Valence bonds for a Heisenberg magnet on a graph of six sites and nine bonds

Site i has spin sᵢ and spin vector Sᵢ (ħ = 1). Enclose the lowest level E₀ of total spin 0, for
  (a) H = 2S₁·S₂ + 2S₁·S₃ + 2S₂·S₄ + 3S₂·S₅ + 3S₂·S₆ + 2S₃·S₄ + 3S₃·S₅ + 3S₃·S₆ + 2S₅·S₆, with all spins 1/2
  (b) H = S₁·S₂ + S₁·S₃ + S₂·S₄ + S₂·S₅ + S₂·S₆ + S₃·S₄ + S₃·S₅ + S₃·S₆ + S₅·S₆, with all spins 1/2
  (c) H = 2S₁·S₂ + 2S₁·S₃ + 2S₂·S₄ − S₂·S₅ − S₂·S₆ + 2S₃·S₄ − S₃·S₅ − S₃·S₆ + 2S₅·S₆, with all spins 1/2
  (d) H = 2S₁·S₂ + 2S₁·S₃ + 2S₂·S₄ + 2S₂·S₅ + 2S₂·S₆ + 2S₃·S₄ + 2S₃·S₅ + 2S₃·S₆ − S₅·S₆, with all spins 1/2

(a) Let (i j) be the singlet ↑ᵢ↓ⱼ − ↓ᵢ↑ⱼ. A basis is a = (1 2)(3 4)(5 6), b = (1 6)(2 3)(4 5), c = (1 2)(3 6)(4 5), d = (1 4)(2 3)(5 6), e = (1 6)(2 5)(3 4). The operator Tᵢⱼ = ½ − 2Sᵢ·Sⱼ is 1 minus the swap, and crossed bonds reduce by (1 3)(2 4) = (1 2)(3 4) + (1 4)(2 3). It turns a, b, c, d, e into
  T₁₂: 2a, −c, 2c, −a, −a
  T₁₃: a + d, b + c, b + c, a + d, −a − b − c − d
  T₂₄: a + d, b + e, −a − b − d − e, a + d, b + e
  T₂₅: −e, −e, a + b + c + d + e, a + b + c + d + e, 2e
  T₂₆: a + e, b + c, b + c, −a − b − c − e, a + e
  T₃₄: 2a, −e, −a, −a, 2e
  T₃₅: a + c, b + e, a + c, −a − b − c − e, b + e
  T₃₆: −c, −c, 2c, a + b + c + d + e, a + b + c + d + e
  T₅₆: 2a, −d, −a, 2d, −a
Here H = 11/2 + K/2 with K = −2T₁₂ − 2T₁₃ − 2T₂₄ − 3T₂₅ − 3T₂₆ − 2T₃₄ − 3T₃₅ − 3T₃₆ − 2T₅₆, and
  Ka = −22a − 4d
  Kb = −10b + 2d
  Kc = −6b − 21c − d − e
  Kd = −14d
  Ke = −6b − c − d − 21e

The characteristic polynomial is x⁵ + 88x⁴ + 3040x³ + 51376x² + 423280x + 1355200 = (x + 10)(x + 14)(x + 20)(x + 22)². The lowest root is −22. Hence E₀ = −11/2 = −5.5. The best single pairing, (1 4)(2 6)(3 5), has −9/2, so resonance supplies about 18% of E₀. An eigenvector is 2a + d.

(b) Here H = 9/4 + K/2 with K = −T₁₂ − T₁₃ − T₂₄ − T₂₅ − T₂₆ − T₃₄ − T₃₅ − T₃₆ − T₅₆, and
  Ka = −10a − 2d
  Kb = −4b + d
  Kc = a − 2b − 8c
  Kd = −6d
  Ke = a − 2b − 8e

The characteristic polynomial is x⁵ + 36x⁴ + 508x³ + 3504x² + 11776x + 15360 = (x + 4)(x + 6)(x + 8)²(x + 10). The lowest root is −10. Hence E₀ = −11/4 = −2.75. The best single pairing, (1 3)(2 4)(5 6), has −9/4, so resonance supplies about 18% of E₀. An eigenvector is 2a + d.

(c) Here H = 3/2 + K/2 with K = −2T₁₂ − 2T₁₃ − 2T₂₄ + T₂₅ + T₂₆ − 2T₃₄ + T₃₅ + T₃₆ − 2T₅₆, and
  Ka = −14a − 4d
  Kb = −2b + 2d
  Kc = 8a + 2b − c + 3d + 3e
  Kd = −6d
  Ke = 8a + 2b + 3c + 3d − e

The characteristic polynomial is x⁵ + 24x⁴ + 160x³ + 240x² − 656x − 1344 = (x − 2)(x + 2)(x + 4)(x + 6)(x + 14). The lowest root is −14. Hence E₀ = −11/2 = −5.5. The best single pairing, (1 3)(2 4)(5 6), has −9/2, so resonance supplies about 18% of E₀. An eigenvector is 2a + d.

(d) Here H = 15/4 + K/2 with K = −2T₁₂ − 2T₁₃ − 2T₂₄ − 2T₂₅ − 2T₂₆ − 2T₃₄ − 2T₃₅ − 2T₃₆ + T₅₆, and
  Ka = −14a − 4d
  Kb = −8b − d
  Kc = −a − 4b − 16c
  Kd = −6d
  Ke = −a − 4b − 16e

The characteristic polynomial is x⁵ + 60x⁴ + 1396x³ + 15648x² + 83968x + 172032 = (x + 6)(x + 8)(x + 14)(x + 16)². The lowest root is −16. Hence E₀ = −17/4 = −4.25. The best single pairing, (1 4)(2 6)(3 5), has −3, so resonance supplies about 29% of E₀. An eigenvector is 2a + 2b + 4c + d.